Cutting a C₂₂H₁₆ cation with four hexagons into fragments: lower bounds in the Hubbard model

The neutral parent is C₂₂H₁₆, with the SMILES C=Cc1cccc2cc3c(ccc4c(C=C)cccc43)cc12. Its 22 carbons, numbered in that order, have one π orbital each, and the 25 bonds are 1–2–…–16, 17–18–19–20, 21–22, 3–22, 7–22, 9–20, 10–21, 13–20 and 14–17. The Hamiltonian is H = −t Σ hᵢⱼ + U Σ nᵢ↑nᵢ↓, where hᵢⱼ = Σσ (c†ᵢσ cⱼσ + h.c.) hops along a bond. Here t = 1 and U = 8, so energies are in units of t.

We bound E₀, the lowest energy of this finite lattice model with 21 π electrons, using interacting pieces of at most six atoms.

Bounds are rounded outwards (lower ones down, upper ones up). Gaps and percentages come from the printed numbers.

From above, the best determinant found gives −7.153 and a matrix-product state of bond dimension 300 gives E₀ ≤ −9.764, with a hopping energy of −16.4. For a lower bound, put xᵢ = nᵢ − 1 and qᵢ = xᵢ²/2. Since Σxᵢ = −1, the on-site terms equal 8Σqᵢ − 4, and any multiple μ(Σxᵢ + 1) can be subtracted. If H is cut into pieces, E₀ is at least the sum of their lowest eigenvalues, each taken over all electron numbers N and spins S (Anderson's bound).

Start with the bonds. Each term is shared equally among those of the 25 pieces that contain it. Here μ = −3.6, which leaves a constant of −0.4. Like pieces share a row.

piece | how many | N, S | energy ≥
−h₁₂ + 8q₁ + 4q₂ + 3.6x₁ + 1.8x₂ | 2 | 1, 1/2 | −0.705
−h₂₃ + 4q₂ + (8/3)q₃ + 1.8x₂ + 1.2x₃ | 12 | 2, 0 | −0.953
−h₃,₂₂ + (8/3)(q₃ + q₂₂) + 1.2(x₃ + x₂₂) | 6 | 2, 0 | −1.071
−h₄₅ + 4(q₄ + q₅) + 1.8(x₄ + x₅) | 5 | 2, 0 | −0.829

So E₀ ≥ −0.4 − 2×0.705 − 12×0.953 − 6×1.071 − 5×0.829 = −23.817. The pieces' ground states disagree: ⟨q₂⟩ is 0.094 in {2, 3} but 0.275 in {1, 2} (the trial state has 0.044). Moving a little of a term to the piece where it contributes the higher energy raises the sum.

The next table tunes the shares, then adds a free-electron piece that spans the whole graph (its minimum is −Σ|one-electron levels|), and then lets overlapping pieces trade terms Sᵢ·Sⱼ, xᵢxⱼ and longer hops that cancel in the sum. Each entry has its own tuned μ. A piece that lies inside a larger one is dropped. A linking piece is a bond that those rings miss, with its neighbours if that makes at most six.

pieces | how many | atoms in each | equal | tuned | free piece | trades | gap/hopping energy | seconds
bonds | 25 | 2 | −23.76 | −23.59 | −21.02 | −21.02 | 69% | 6.2
stars (an atom and its neighbours) | 20 | 3–4 | −14.40 | −12.81 | −12.81 | −12.74 | 18% | 11
connected triples | 36 | 3 | −16.19 | −14.75 | −14.75 | −14.71 | 30% | 24
hexagons with linking pieces | 6 | 5–6 | −12.50 | −12.08 | −12.08 | −11.97 | 13% | 26
connected sets of four | 61 | 4 | −15.73 | −12.48 | −12.48 | −12.25 | 15% | 230
bonds with all their neighbours | 23 | 4–6 | −14.02 | −11.85 | −11.85 | −11.64 | 11% | 95

For the bonds with all their neighbours, the three steps remove 51%, 0% and 5% of the equal shares' gap.

Here is a whole certificate on the hexagons with linking pieces, with the shares from the column “tuned” rounded. Here μ = −2.5, which leaves a constant of −1.5. A piece's slack is its mean in the trial state less its bound.

piece | copies | N, S | energy ≥ | slack
−(h₁₂ + h₂₃) − 0.4h₃₄ − 0.5h₃,₂₂ + 8(q₁ + q₂) + 4.9q₃ + 1.2q₄ + 1.3q₂₂ + 2.5(x₁ + x₂) + 1.4x₃ + 0.3x₄ + 0.4x₂₂ | 1 | 5, 1/2 | −1.164 | 0.187
−0.6h₃₄ − 0.5(h₃,₂₂ + h₇,₂₂) − (h₄₅ + h₅₆ + h₆₇) + 3.1q₃ + 6.8q₄ + 8(q₅ + q₆) + 4.1q₇ + 2.9q₂₂ + 1.1x₃ + 2.2x₄ + 2.5(x₅ + x₆) + 1.5x₇ + 0.9x₂₂ | 1 | 5, 1/2 | −1.842 | 0.315
−(h₇₈ + h₈₉ + h₁₀,₂₁ + h₂₁,₂₂) − 0.5h₇,₂₂ − 0.4h₉,₁₀ + 3.9(q₇ + q₁₀) + 8(q₈ + q₂₁) + 3.5q₉ + 3.8q₂₂ + x₇ + x₉ + x₁₀ + 2.5(x₈ + x₂₁) + 1.2x₂₂ | 1 | 6, 0 | −2.229 | 0.619
−0.6(h₉,₁₀ + h₁₃,₂₀) − (h₉,₂₀ + h₁₀,₁₁ + h₁₁,₁₂ + h₁₂,₁₃) + 4.5q₉ + 4.1(q₁₀ + q₁₃) + 8(q₁₁ + q₁₂) + 4.8q₂₀ + 1.5(x₉ + x₁₀) + 2.5(x₁₁ + x₁₂) + 1.4x₁₃ + 1.3x₂₀ | 1 | 6, 0 | −2.361 | 0.690
−0.6h₁₃,₁₄ − (h₁₄,₁₅ + h₁₅,₁₆) − 0.4h₁₄,₁₇ + 1.6q₁₃ + 5.3q₁₄ + 8(q₁₅ + q₁₆) + 1.2q₁₇ + 0.5x₁₃ + 1.5x₁₄ + 2.5(x₁₅ + x₁₆) + 0.4x₁₇ | 1 | 4, 0 | −1.215 | 0.222
−0.4(h₁₃,₁₄ + h₁₃,₂₀) − 0.6h₁₄,₁₇ − (h₁₇,₁₈ + h₁₈,₁₉ + h₁₉,₂₀) + 2.3q₁₃ + 2.7q₁₄ + 6.8q₁₇ + 8(q₁₈ + q₁₉) + 3.2q₂₀ + 0.6x₁₃ + x₁₄ + 2.1x₁₇ + 2.5(x₁₈ + x₁₉) + 1.2x₂₀ | 1 | 5, 1/2 | −1.815 | 0.328

So E₀ ≥ −1.5 − 1.164 − 1.842 − 2.229 − 2.361 − 1.215 − 1.815 = −12.126. The slacks add up to 2.361, which is this certificate's gap up to rounding, and 29% of that lies in the piece on {9, 10, 11, 12, 13, 20}. The best entry in the table of all the cuts gives −11.64 ≤ E₀ ≤ −9.764.